Width of the first band of the optical superlattice 8 cos 2x + 12 cos 4x − 10 cos 6x

An atom on the infinite line has H = −d²/dx² + V with V = 8 cos 2x + 12 cos 4x − 10 cos 6x, of period π, in recoil units. Bound the width of band 1, counting the lowest as 1.

Bounds are rounded outwards (lower ones down, upper ones up). Percentages, and bounds on the width for this V, come from the printed numbers.

V is even, so by Floquet theory gap n lies between the levels aₙ and bₙ that grow out of cos nx and sin nx. Band 1 runs from a₀ to min(a₁, b₁), and bounding all three as below shows that these are a₀ and b₁. Subdividing the period proves V ≥ v = −20.9, against −30 from the amplitudes alone.

a₀ is the lowest level among 1, cos 2x, cos 4x, …, where
V × 1 = 8 cos 2x + 12 cos 4x − 10 cos 6x
V cos 2x = 4 + 6 cos 2x − cos 4x + 6 cos 6x − 5 cos 8x
V cos 4x = 6 − cos 2x + 4 cos 6x + 6 cos 8x − 5 cos 10x
V cos 6x = −5 + 6 cos 2x + 4 cos 4x + 4 cos 8x + 6 cos 10x − 5 cos 12x
V cos 8x = −5 cos 2x + 6 cos 4x + 4 cos 6x + 4 cos 10x + 6 cos 12x − 5 cos 14x
Twice the mean of f(H − E)g, for f and g up to cos 8x, is the matrix

  [−2E, 8, 12, −10, 0]
  [8, 10 − E, −1, 6, −5]
  [12, −1, 16 − E, 4, 6]
  [−10, 6, 4, 36 − E, 4]
  [0, −5, 6, 4, 64 − E]

At E = −7.8 its pivots in Gaussian elimination (exact in sign) are 15.6, 13.7, 10.8, 0.0647 and −34.5. As one is negative, min–max gives a₀ < −7.8. On the omitted waves H − E ≥ q² + v − E, where q ≥ 10 is the wave number. So the Schur complement is at least the matrix minus Σ uuᵀ/(q² + v − E), with u each wave's column of couplings. For the lower bound take E = −7.92:

omitted | u | denominator
cos 10x | (0, 0, −5, 6, 4) | 100 − 20.9 + 7.92 = 87.02
cos 12x | (0, 0, 0, −5, 6) | 144 − 20.9 + 7.92 = 131.02
cos 14x | (0, 0, 0, 0, −5) | 196 − 20.9 + 7.92 = 183.02

The entries that change are
(3, 3): 23.92 − 25/87.02 ≈ 23.6327
(3, 4): 4 + 30/87.02 ≈ 4.3447
(3, 5): 6 + 20/87.02 ≈ 6.2298
(4, 4): 43.92 − 36/87.02 − 25/131.02 ≈ 43.3155
(4, 5): 4 − 24/87.02 + 30/131.02 ≈ 3.9532
(5, 5): 71.92 − 16/87.02 − 36/131.02 − 25/183.02 ≈ 71.3248

The pivots become 15.8, 13.9, 11.0, 0.102 and 28.0. As none is negative, a₀ ≥ −7.92.

b₁ is the lowest level among sin x, sin 3x, sin 5x, …, where
V sin x = −4 sin x − 2 sin 3x + 11 sin 5x − 5 sin 7x
V sin 3x = −2 sin x + 5 sin 3x + 4 sin 5x + 6 sin 7x − 5 sin 9x
V sin 5x = 11 sin x + 4 sin 3x + 4 sin 7x + 6 sin 9x − 5 sin 11x
V sin 7x = −5 sin x + 6 sin 3x + 4 sin 5x + 4 sin 9x + 6 sin 11x − 5 sin 13x
V sin 9x = −5 sin 3x + 6 sin 5x + 4 sin 7x + 4 sin 11x + 6 sin 13x − 5 sin 15x
Up to sin 9x the matrix is

  [−3 − E, −2, 11, −5, 0]
  [−2, 14 − E, 4, 6, −5]
  [11, 4, 25 − E, 4, 6]
  [−5, 6, 4, 49 − E, 4]
  [0, −5, 6, 4, 81 − E]

At E = −7.82 its pivots are 4.82, 21.0, 4.22, 5.73 and −7.31. As one is negative, b₁ < −7.82. For the lower bound take E = −7.88:

omitted | u | denominator
sin 11x | (0, 0, −5, 6, 4) | 121 − 20.9 + 7.88 = 107.98
sin 13x | (0, 0, 0, −5, 6) | 169 − 20.9 + 7.88 = 155.98
sin 15x | (0, 0, 0, 0, −5) | 225 − 20.9 + 7.88 = 211.98

The entries that change are
(3, 3): 32.88 − 25/107.98 ≈ 32.6485
(3, 4): 4 + 30/107.98 ≈ 4.2778
(3, 5): 6 + 20/107.98 ≈ 6.1852
(4, 4): 56.88 − 36/107.98 − 25/155.98 ≈ 56.3863
(4, 5): 4 − 24/107.98 + 30/155.98 ≈ 3.9701
(5, 5): 88.88 − 16/107.98 − 36/155.98 − 25/211.98 ≈ 88.3831

The pivots become 4.88, 21.1, 4.42, 6.44 and 3.40. As none is negative, b₁ ≥ −7.88.

So −0.08 ≤ b₁ − a₀ ≤ 0.1, which gives no useful lower bound on the width. With other numbers of waves in each sector:

waves | a₀ | b₁ | uncertainty/width | time
1 | [−20, 1] | [−14, −2] | 1.2×10⁵% | 3 ms
2 | [−14, −2] | [−11.9, −3.2] | 7.3×10⁴% | 3 ms
3 | [−9.6, −5.6] | [−8.18, −7.29] | 1.7×10⁴% | 2 ms
4 | [−7.93, −7.79] | [−7.90, −7.76] | 987% | 2 ms
5 | [−7.92, −7.80] | [−7.878, −7.824] | 614% | 2 ms
6 | [−7.900, −7.886] | [−7.8694, −7.8681] | 54% | 2 ms
7 | [−7.89763, −7.89740] | [−7.86928, −7.86896] | 1.9% | 2 ms
8 | [−7.89762, −7.89745] | [−7.869254, −7.869210] | 0.75% | 3 ms
9 | [−7.8976069, −7.8976011] | [−7.86925096, −7.86925072] | 0.021% | 3 ms
10 | [−7.89760648, −7.89760632] | [−7.86925096, −7.86925081] | 0.0011% | 2 ms

The width therefore lies in [0.02835536, 0.02835567], about 2.8% of the free value 1 − 0.

A band's Wannier function is centred on x = 0 if its two edges have the same parity, and on π/2 otherwise (Kohn, Zak). Certified with up to 24 waves, and rounded outwards:

band | bottom | top | centre
1 | a₀ ≥ −7.898 | b₁ ≤ −7.869 | π/2
2 | a₁ ≥ −6.934 | b₂ ≤ −6.894 | π/2
3 | a₂ ≥ 10.648 | b₃ ≤ 12.183 | π/2

Changing one amplitude:

amplitude of cos 6x | width of band 1
10 | [0.163, 0.164]
0 | [0.0786, 0.0787]
−5 | [0.0482, 0.0483]
−10 | [0.0283, 0.0284]
−20 | [0.00944, 0.00945]
−30 | [0.00321, 0.00322]